Choosing N-representability conditions beyond P, Q and G: 5 electrons in 6 orbitals of the radical cation of crotonaldehyde with its C2–H9 bond stretched to 1.65 Å

C₄H₆O⁺, the radical cation of crotonaldehyde (SMILES C/C=C/C=O, with its heavy atoms numbered from the left), with its C2–H9 bond stretched from 1.08 to 1.65 Å. Bond lengths in Å: C2–C3 1.36; C4–O 1.18. We keep 5 electrons in 6 localized ROHF/6-31G* orbitals of the doublet, and freeze the other 32. Filled in the mean field: 1 = π(C4–O), 2 = σ(C2–H9). Half filled: 3 = π(C2–C3). Empty: 4 = σ*(C2–H9), 5 = π*(C2–C3), 6 = π*(C4–O).

H = Σ h_pq E_pq + ½ Σ (pq|rs)(E_pq E_rs − δ_qr E_ps), where E_pq = a_p†a_q + b_p†b_q, and a and b annihilate up and down electrons. Our bounds are for this finite model, defined by these rounded integrals, with h_pq = h_qp, (pq|rs) = (qp|rs) = (rs|pq) and all others zero. Repulsion integrals under 8 were replaced by their mean field. All energies are in millihartree.
h11 = −1919, h22 = −2026, h33 = −1763, h44 = −1578, h55 = −1558, h66 = −1498, h12 = 13, h13 = −6, h15 = −10, h16 = 40, h23 = 1, h24 = −112, h34 = −8, h35 = −89, h36 = −33, h45 = −2, h46 = −4, h56 = 67
(11|11) = 564, (11|22) = 191, (11|33) = 241, (11|44) = 185, (11|55) = 212, (11|66) = 533, (22|22) = 559, (22|33) = 311, (22|44) = 532, (22|55) = 391, (22|66) = 194, (33|33) = 435, (33|44) = 291, (33|55) = 434, (33|66) = 264, (44|44) = 568, (44|55) = 363, (44|66) = 186, (55|55) = 502, (55|66) = 232, (66|66) = 562
(13|13) = 19, (16|16) = 155, (23|23) = 11, (24|24) = 161, (25|25) = 27, (35|35) = 119, (36|36) = 17, (45|45) = 17
(11|13) = −54, (11|15) = 24, (11|16) = −69, (11|35) = −38, (11|36) = 48, (11|56) = −15, (22|13) = 14, (22|23) = 8, (22|24) = 38, (22|35) = 85, (22|36) = −14, (33|13) = 34, (33|15) = −18, (33|16) = 21, (33|23) = −9, (33|24) = 74, (33|34) = 8, (33|35) = −33, (33|36) = −35, (33|56) = 20, (44|13) = 12, (44|23) = 11, (44|24) = −25, (44|34) = −11, (44|35) = 76, (44|36) = −12, (55|13) = 33, (55|15) = −14, (55|16) = 21, (55|23) = −8, (55|24) = 115, (55|35) = 38, (55|36) = −35, (55|56) = 14, (66|13) = −35, (66|15) = 15, (66|24) = 11, (66|35) = −49, (66|36) = 38, (66|56) = −9
(13|15) = −10, (13|16) = 35, (13|24) = 8, (13|35) = −9, (13|36) = −15, (13|56) = 8, (15|16) = −16, (15|35) = 13, (15|36) = 8, (16|35) = −9, (16|36) = −23, (16|56) = 13, (23|24) = −8, (23|25) = 15, (23|45) = 12, (24|34) = 10, (24|35) = 39, (24|36) = −9, (25|34) = 11, (25|45) = 20, (34|45) = 9, (35|36) = 8, (35|56) = −16, (36|56) = −8

How cheaply can we bound the energy E of the lowest doublet to within 0.2? The variational 2-RDM (two-electron reduced density matrix) lower bound, or bootstrap, is a semidefinite program. Its unknowns are the one- and two-body moments (expectation values), and it minimizes ⟨H⟩ under conditions that the true state meets. The moments that it finds, the minimizer, need not be those of any state. They can be taken real, and averaged over spin rotations. For an open shell, averaging over rotations makes the program smaller but the bound weaker. We start with the sum rules ⟨N⟩ = 5, ⟨E_pq N⟩ = 5⟨E_pq⟩ and ⟨S²⟩ = ¾, and with ⟨O†O⟩ ≥ 0 for every O that removes two electrons (the P condition), adds two (Q) or moves one (G). At each step we try further conditions, going on to larger ones, up to a limit, if none gains much. We shortlist them by their results, and from that list keep the cheapest that meets the target, or else the cheapest that gains at least nine tenths as much as the best.

For orbital 1, say, α1 = a1†a1, β1 = b1†b1, α1′ = 1 − α1, n1 = E11, m1 = 2 − n1, q1 = n1 − 1, S1 is its spin, and z1, s1 and d1 project on zero, single and double occupation. A configuration lists the number of electrons in each orbital. The upper bound comes from a trial state, here the lowest doublet eigenvector, at −6758.892. Its main configurations, with their weights rounded down, are 221000 92.0%, 201200 3.0%, 021002 2.9%, 022001 0.36%, 121001 0.35%, 210110 0.28%. Numbers are computed in floating point unless they are called proved. Proved bounds are rounded outwards. Unproved energies and gains can be off by 1 in their last digit, as we round them so that they add up. Working uses the printed numbers, an expectation value given without working uses the unrounded moments, and a 0 may be a small number rounded.

Step 1. P, Q and G give −6762.983, which leaves a gap of 4.091. We show a few of the moments, rounded, in units of 10⁻⁴. We mostly pick ones that differ a lot from the trial state's, or that a test below depends on.
moment | meaning | trial state | minimizer
m1m2 | holes in π(C4–O) times holes in σ(C2–H9) | 61 | 658
m1n5 | holes in π(C4–O) times electrons in π*(C2–C3) | 63 | 225
m1n6 | holes in π(C4–O) times electrons in π*(C4–O) | 1400 | 1482
m2n4 | holes in σ(C2–H9) times electrons in σ*(C2–H9) | 1331 | 1418
m2n5 | holes in σ(C2–H9) times electrons in π*(C2–C3) | 60 | 203
m2n6 | holes in σ(C2–H9) times electrons in π*(C4–O) | 54 | 605
E52E43 | electrons from σ(C2–H9) to π*(C2–C3) and from π(C2–C3) to σ*(C2–H9) | −22 | −259
Against the trial state, the minimizer changes the terms of H that move no electrons by +7.49. Among the others, it saves most on moving two electrons from σ(C2–H9) and π(C2–C3) to σ*(C2–H9) and π*(C2–C3) (−1.94), then an electron from π(C2–C3) to π*(C2–C3) (−1.22), then an electron from π(C4–O) to π*(C4–O) (−1.07).

Erdahl's T1 condition is ⟨O†O + OO†⟩ ≥ 0 for any sum O of products of three annihilators. The three-body terms cancel. T2 is like T1, but for products of a creator followed by two annihilators. The negative eigenvalues of the whole T1 matrix, over spin orbitals, add up to −1584 in those units, with most weight on products of the orbitals 136 (17%), 234 (14%), 146 (6%) and 126 (6%). Those of T2 add up to −7277, led by 1†13 (5%), 2†23 (4%), 3†24 (4%) and 3†16 (4%).

To find the numbered tests, we scan thousands of simple inequalities at the minimizer, and pick a few that it breaks, favouring short ones with a large estimated gain. For contrast, we sometimes add one that it meets.

(1) An odd number of electrons in π(C4–O), π(C2–C3), π*(C2–C3) and π*(C4–O) leaves a net spin. With Y = m1 − q3 − n5 − n6 and T = S1 + S3 + S5 + S6, Y + 2Tz is odd, so its square is at least 1, and averaging over rotations gives 3Y² + 4T² ≥ 3.
⟨Y²⟩ = ⟨1 + m1 + n5 + n6 + 2 z1 − s3 + 2 d5 + 2 d6 − 2 m1q3 − 2 m1n5 − 2 m1n6 + 2 q3n5 + 2 q3n6 + 2 n5n6⟩ = 10000 + 902 + 154 + 758 + 2(400) − 9867 + 2(40) + 2(327) − 2(77) − 2(225) − 2(1482) + 2(−82) + 2(6) + 2(144) = 49
⟨T²⟩ = ⟨¾ s1 + ¾ s3 + ¾ s5 + ¾ s6 + 2 S1·S3 + 2 S1·S5 + 2 S1·S6 + 2 S3·S5 + 2 S3·S6 + 2 S5·S6⟩ = ¾(103) + ¾(9867) + ¾(75) + ¾(105) + 2(−39) + 2(−22) + 2(−2) + 2(−13) + 2(−88) + 2(−4) = 7276.5
⟨3Y² + 4T² − 3⟩ = 3(49) + 4(7276.5) − 30000 = −747, which is impossible. The trial state gives 101.

(2) This tests the amplitude for moving an electron from π(C2–C3) to π*(C2–C3) with the T1 operators u = a2b3a4, v = a2a4b5 and w = b2a4a5, writing (u,v) for ⟨u†v + vu†⟩.
(u,u) = ⟨α2β3α4 + α2′β3′α4′⟩ = ⟨¼ m2 + ¼ n4 − ¼ m2q3 − ¼ m2n4 + ¼ q3n4 − ⅓ S2·S3 + ⅓ S2·S4 − ⅓ S3·S4⟩ = ¼(778) + ¼(728) − ¼(−72) − ¼(1418) + ¼(−52) − ⅓(43) + ⅓(−26) − ⅓(27) = −5, which is already impossible
(v,v) = ⟨α2α4β5 + α2′α4′β5′⟩ = ⟨½ m2 − ¼ m2n4 − ¼ m2n5 + ¼ n4n5 + ⅓ S2·S4 − ⅓ S2·S5 − ⅓ S4·S5⟩ = ½(778) − ¼(1418) − ¼(203) + ¼(132) + ⅓(−26) − ⅓(16) − ⅓(−31) ≈ 13.1
(w,w) = ⟨β2α4α5 + β2′α4′α5′⟩ = ⟨½ m2 − ¼ m2n4 − ¼ m2n5 + ¼ n4n5 − ⅓ S2·S4 − ⅓ S2·S5 + ⅓ S4·S5⟩ = ½(778) − ¼(1418) − ¼(203) + ¼(132) − ⅓(−26) − ⅓(16) + ⅓(−31) = 9.75
(u,v) = ⟨b5†b3α2′ − b5†b3α4⟩ = ⟨⅓ E53m2 − ⅓ E53n4 − ⅙ E52E23 − ⅙ E43E54⟩ = ⅓(88) − ⅓(48) − ⅙(−27) − ⅙(−17) ≈ 20.7
(u,w) = ⟨a5†b2†b3a2⟩ = ⟨−⅙ E53m2 + ⅓ E52E23⟩ = −⅙(88) + ⅓(−27) ≈ −23.7
(v,w) = ⟨−a2†b5†b2a5⟩ = ⟨⅔ S2·S5⟩ = ⅔(16) ≈ 10.7
For O = u − v + w, (O,O) = −5 + 13.1 + 9.75 − 2(20.7) + 2(−23.7) − 2(10.7) ≈ −92, which is impossible. The trial state gives 7.8.

T2′ extends T2 by letting each of its two squares add its own single annihilators, on any of the same orbitals, to O. Braces limit O to some orbitals. Three sets in braces give the orbitals for each of O's three factors. Doublet or quartet limits O to that spin. We can ask that a few orbitals have a positive reduced density matrix, with only the electron numbers and spins that the other orbitals can complete. Its higher moments are new unknowns, shared with any other condition on those orbitals.
A condition's cost is its number of Lagrange multipliers: one for an equation or inequality, and r(r + 1)/2 for each spin block with r rows, which makes 2034 for P, Q and G. Its least eigenvalue is that of its matrix at the current minimizer, in the moments' units, with a row for each distinct product of operators. Its gain is the rise in the bound when we add it and solve again. A density matrix has a row for each allowed state. Higher moments are chosen to make the least eigenvalue as large as possible, even where kept conditions share them.
To search for good orbitals for a type of condition, we estimate the gains of many choices, solve with up to three of the most promising, and list the best. Other candidates may just take the orbitals of a numbered test. In all we solve with 17 conditions, and list 8.
condition | cost | least eigenvalue | gain
(2) alone | 1 | – | 0.185
(1) alone | 1 | – | 0.053
T1 on {2}{4}{3,5} | 13 | −59 | 0.261
T2 on {2,3} | 39 | −42 | 0.029
doublet T2 on {1,3,5}†{4}{1,2} | 78 | −75 | 0.199
density matrix of {1,3,6} | 104 | −5.0 | 0.640
T2 on {2,4}†{3,5}{2,3,4} | 308 | −87 | 0.370
T2′ on {3,5}†{2,4}{2,3,4} | 321 | −65 | 0.286
We keep the density matrix of {1,3,6}, and the gap falls to 3.451.

Step 2.
moment | meaning | trial state | minimizer
m1m2 | holes in π(C4–O) times holes in σ(C2–H9) | 61 | 620
m2n4 | holes in σ(C2–H9) times electrons in σ*(C2–H9) | 1331 | 1420
m2n5 | holes in σ(C2–H9) times electrons in π*(C2–C3) | 60 | 182
m2n6 | holes in σ(C2–H9) times electrons in π*(C4–O) | 54 | 568
E52E43 | electrons from σ(C2–H9) to π*(C2–C3) and from π(C2–C3) to σ*(C2–H9) | −22 | −252

The negative eigenvalues of T1 add up to −1610, led by 136 (17%), 234 (17%), 146 (8%) and 246 (6%). Those of T2 add up to −7066, led by 3†24 (4%), 2†23 (4%), 1†13 (4%) and 3†16 (4%).

(3) This tests the amplitude for moving an electron from π(C2–C3) to π*(C2–C3) with the T1 operators u = a2a4b5, v = b2a3a4 and w = b2a4a5.
(u,u) = ⟨α2α4β5 + α2′α4′β5′⟩ = ⟨½ m2 − ¼ m2n4 − ¼ m2n5 + ¼ n4n5 + ⅓ S2·S4 − ⅓ S2·S5 − ⅓ S4·S5⟩ = 15
(v,v) = ⟨β2α3α4 + β2′α3′α4′⟩ = ⟨¼ m2 + ¼ n4 − ¼ m2q3 − ¼ m2n4 + ¼ q3n4 − ⅓ S2·S3 − ⅓ S2·S4 + ⅓ S3·S4⟩ = 9
(w,w) = ⟨β2α4α5 + β2′α4′α5′⟩ = ⟨½ m2 − ¼ m2n4 − ¼ m2n5 + ¼ n4n5 − ⅓ S2·S4 − ⅓ S2·S5 + ⅓ S4·S5⟩ = 11
(u,v) = ⟨a2†b5†b2a3⟩ = ⟨−⅙ E53m2 + ⅓ E52E23⟩ = −22
(u,w) = ⟨−a2†b5†b2a5⟩ = ⟨⅔ S2·S5⟩ = 10
(v,w) = ⟨a5†a3β2′ − a5†a3α4⟩ = ⟨⅓ E53m2 − ⅙ E53n4 − ⅙ E52E23 + ⅙ E43E54⟩ = 19
For O = u + v − w, (O,O) = 15 + 9 + 11 + 2(−22) − 2(10) − 2(19) = −67, which is impossible. The trial state gives 16. Mixing in 67/83 ≈ 81% of the trial state would repair it, so alone it can close at most that much of the gap.

We solve with 16 conditions, and list 7.
condition | cost | least eigenvalue | gain
(3) alone | 1 | – | 0.097
density matrix of {2,3} | 15 | −19 | 0.041
T2′ on {3,5}†{2}{4} | 81 | −38 | 0.106
T2′ on {2,3} | 81 | −39 | 0.023
T2 on {1,3,5}†{4}{1,2} | 99 | −65 | 0.209
T1 on {2,3,4,5} | 220 | −72 | 0.962
T2 on {2,4}†{3,5}{2,3,4} | 308 | −78 | 0.277
We keep T1 on {2,3,4,5}, and the gap falls to 2.489.

Step 3.
moment | meaning | trial state | minimizer
d4 | σ*(C2–H9) doubly occupied | 322 | 327
m1m2 | holes in π(C4–O) times holes in σ(C2–H9) | 61 | 593
m2n6 | holes in σ(C2–H9) times electrons in π*(C4–O) | 54 | 541
S1·S4 | spin correlation of π(C4–O) and σ*(C2–H9) | 0 | 23
E52E43 | electrons from σ(C2–H9) to π*(C2–C3) and from π(C2–C3) to σ*(C2–H9) | −22 | −194

The negative eigenvalues of T1 add up to −947, led by 146 (15%), 246 (10%), 136 (10%) and 234 (9%). Those of T2 add up to −4818, led by 4†24 (5%), 2†24 (4%), 6†16 (3%) and 1†13 (3%).

(4) The spin of π(C4–O) can couple to σ*(C2–H9) only while that holds one electron, and S1·S4 is −¾ in a singlet and ¼ in a triplet. So S1·S4 ≤ ¼ s4.
⟨¼ s4 − S1·S4⟩ = ¼(61) − 23 = −7.75, which is impossible. The trial state gives 11.2.

We solve with 23 conditions, and list 10.
condition | cost | least eigenvalue | gain
(4) for every choice of orbitals | 30 | – | 0.009
T2 on {1,5} | 39 | −2.4 | 0.004
T2′ on {1,4} | 81 | −14 | 0.007
T2 on {1,6}†{4}{1,2,3} | 99 | −35 | 0.050
T1 on {1,3,5,6} | 220 | −22 | 0.271
T2 on {2,4}†{3,5}{2,3,4} | 308 | −1.7 | 0.005
T2′ on {1,4}†{1,2,4}{1,2,4} | 321 | −62 | 0.066
T2′ on {1,2,3,6}†{4}{1,2,3,4} | 819 | −49 | 0.086
T2 on {1,2,3,4,5,6}†{4}{1,2,5} | 837 | −45 | 0.133
density matrix of {1,3,5,6} | 846 | −1.0 | 0.629
The last addition has cut the gain of T2 on {2,4}†{3,5}{2,3,4} from 0.277 to 0.005. We keep the density matrix of {1,3,5,6}, and the gap falls to 1.860.

Step 4.
moment | meaning | trial state | minimizer
m1m2 | holes in π(C4–O) times holes in σ(C2–H9) | 61 | 521
m1n4 | holes in π(C4–O) times electrons in σ*(C2–H9) | 60 | 517
m2n4 | holes in σ(C2–H9) times electrons in σ*(C2–H9) | 1331 | 1390
n4n6 | electrons in σ*(C2–H9) times electrons in π*(C4–O) | 53 | 461
E42E53 | electrons from σ(C2–H9) to σ*(C2–H9) and from π(C2–C3) to π*(C2–C3) | −638 | −788
Against the trial state, the minimizer changes the terms of H that move no electrons by +3.21. Among the others, it saves most on moving two electrons from σ(C2–H9) and π(C2–C3) to σ*(C2–H9) and π*(C2–C3) (−1.45).

The negative eigenvalues of T1 add up to −944, led by 146 (15%), 234 (11%), 246 (9%) and 136 (8%). Those of T2 add up to −4050, led by 4†24 (5%), 2†24 (5%), 2†16 (4%) and 1†13 (3%).

(5) Let T = S1 + S2, the spin of π(C4–O) and σ(C2–H9), and R = S − T. They must couple to spin ½, so T·S = ½(S² + T² − R²) is 0 if T² = 0, and otherwise has these ranges: T² = ¾, −¼ to ¾; T² = 2, −½ to 1. So T² − T·S ≥ 0.
⟨T·R⟩ = ⟨S1·S3 + S1·S4 + S1·S5 + S1·S6 + S2·S3 + S2·S4 + S2·S5 + S2·S6⟩ = −10
With T·S = T² + T·R, ⟨T² − T·S⟩ = ⟨−T·R⟩ = 10, so it holds. The trial state gives 22.

(6) An odd number of electrons in σ(C2–H9), σ*(C2–H9) and π*(C4–O) leaves a net spin. With Y = m2 − n4 + n6 − 1 and T = S2 + S4 − S6, Y + 2Tz is odd, so 3Y² + 4T² ≥ 3.
⟨Y²⟩ = ⟨1 − m2 + 3 n4 − n6 + 2 z2 + 2 d4 + 2 d6 − 2 m2n4 + 2 m2n6 − 2 n4n6⟩ = 10000 − 757 + 3(715) − 742 + 2(349) + 2(328) + 2(316) − 2(1390) + 2(464) − 2(461) = 9858
⟨T²⟩ = ⟨¾ s2 + ¾ s4 + ¾ s6 + 2 S2·S4 − 2 S2·S6 − 2 S4·S6⟩ = ¾(59) + ¾(59) + ¾(110) + 2(−26) − 2(11) − 2(5) = 87
⟨3Y² + 4T² − 3⟩ = 3(9858) + 4(87) − 30000 = −78, which is impossible. The trial state gives 101.

We solve with 25 conditions, and list 11.
condition | cost | least eigenvalue | gain
(6) for every choice of orbitals | 60 | – | 0.008
density matrix of {2,4,5} | 104 | −0.80 | 0.136
T1 on {1,2,4,5} | 220 | −19 | 0.079
T1 on {1,3,5,6} | 220 | 0.02 | 0.000
T2 on {2,4,5} | 423 | −8.1 | 0.087
doublet T2 on {2,3,5,6}†{2,4}{2,3,4} | 528 | −30 | 0.087
T2′ on {2,4,5} | 606 | −8.4 | 0.090
T1 on {1,2,3,4,5} | 875 | −42 | 0.217
density matrices of {1,2,4,5} and {2,3,4,5} | 1692 | −2.1 | 1.062
doublet T2 on {2,3,4,5,6}†{2,4}{2,3,4,5} | 1830 | −33 | 0.377
quartet T2 on {2,4,5,6}†{1,3,4,5,6}{2,3,4,5,6} | 1830 | −37 | 0.412
We keep the density matrices of {1,2,4,5} and {2,3,4,5}, and the gap falls to 0.798.

Step 5.
moment | meaning | trial state | minimizer
m1m2 | holes in π(C4–O) times holes in σ(C2–H9) | 61 | 110
m1n4 | holes in π(C4–O) times electrons in σ*(C2–H9) | 60 | 109
S2·S6 | spin correlation of σ(C2–H9) and π*(C4–O) | 0 | 11
E42E53 | electrons from σ(C2–H9) to σ*(C2–H9) and from π(C2–C3) to π*(C2–C3) | −638 | −682
E51E63 | electrons from π(C4–O) to π*(C2–C3) and from π(C2–C3) to π*(C4–O) | −234 | −441

The negative eigenvalues of T1 add up to −494, led by 136 (17%), 124 (12%), 126 (11%) and 234 (11%). Those of T2 add up to −1670, led by 3†16 (6%), 1†13 (5%), 3†24 (5%) and 6†36 (5%).

We solve with 19 conditions, and list 11.
condition | cost | least eigenvalue | gain
density matrices of {1,2,3}, {2,3,6}, {2,4,6} and {3,4,6} | 416 | −2.8 | 0.036
doublet T2 on {2,4,6}†{3,4}{2,3,6} | 561 | −15 | 0.002
T2′ on {2,4,6} | 606 | −7.8 | 0.001
density matrix of {1,2,3,4} | 846 | −1.1 | 0.130
T1 on {1,2,3,5,6} | 875 | −22 | 0.022
all of T1 | 2695 | −42 | 0.121
quartet T2 | 4095 | −33 | 0.078
T2 on {1,2,3,4,6}†{1,2,4}{3,4,6} | 4475 | −33 | 0.013
doublet T2 on {1,2,3,4}†{1,2,3,4,5}{1,2,3,4,6} | 9316 | −57 | 0.070
T2′ on {1,2,3,4,6} | 10455 | −74 | 0.075
doublet T2 | 23436 | −65 | 0.521
We keep doublet T2, and the gap falls to 0.277.

We stop here, as the conditions have grown too costly.

These five additions cost 26298, and fall short of the target. Leaving out each addition in turn would lose 0.000, 0.000, 0.092, 0.057 and 0.521. For comparison, P, Q and G would leave 1.828 with all of T1 at a cost of 2695, or 0.163 with all of T2′ at a cost of 30201.

For the member of the multiplet with Sz = S, which S₊ annihilates, instead of the average over rotations, P, Q and G alone would cost 5772 and leave an energy gap of 1.531.

For the conditions that we kept, the Lagrange multipliers write H as a constant plus terms with nonnegative expectation values (a sum-of-squares certificate, too long to print). Rounding them and the trial state, checking in exact arithmetic and rounding the result outwards proves −6759.170 ≤ E ≤ −6758.892.
Evaluating the certificate in the trial state shows where the remaining gap is, rounded so as to add up: 0.010 in P, 0.003 in G, 0.001 in the density matrix of {1,3,6}, 0.021 in the density matrix of {1,3,5,6}, 0.034 in the density matrices of {1,2,4,5} and {2,3,4,5} and 0.208 in doublet T2. The other conditions have under 0.001 each.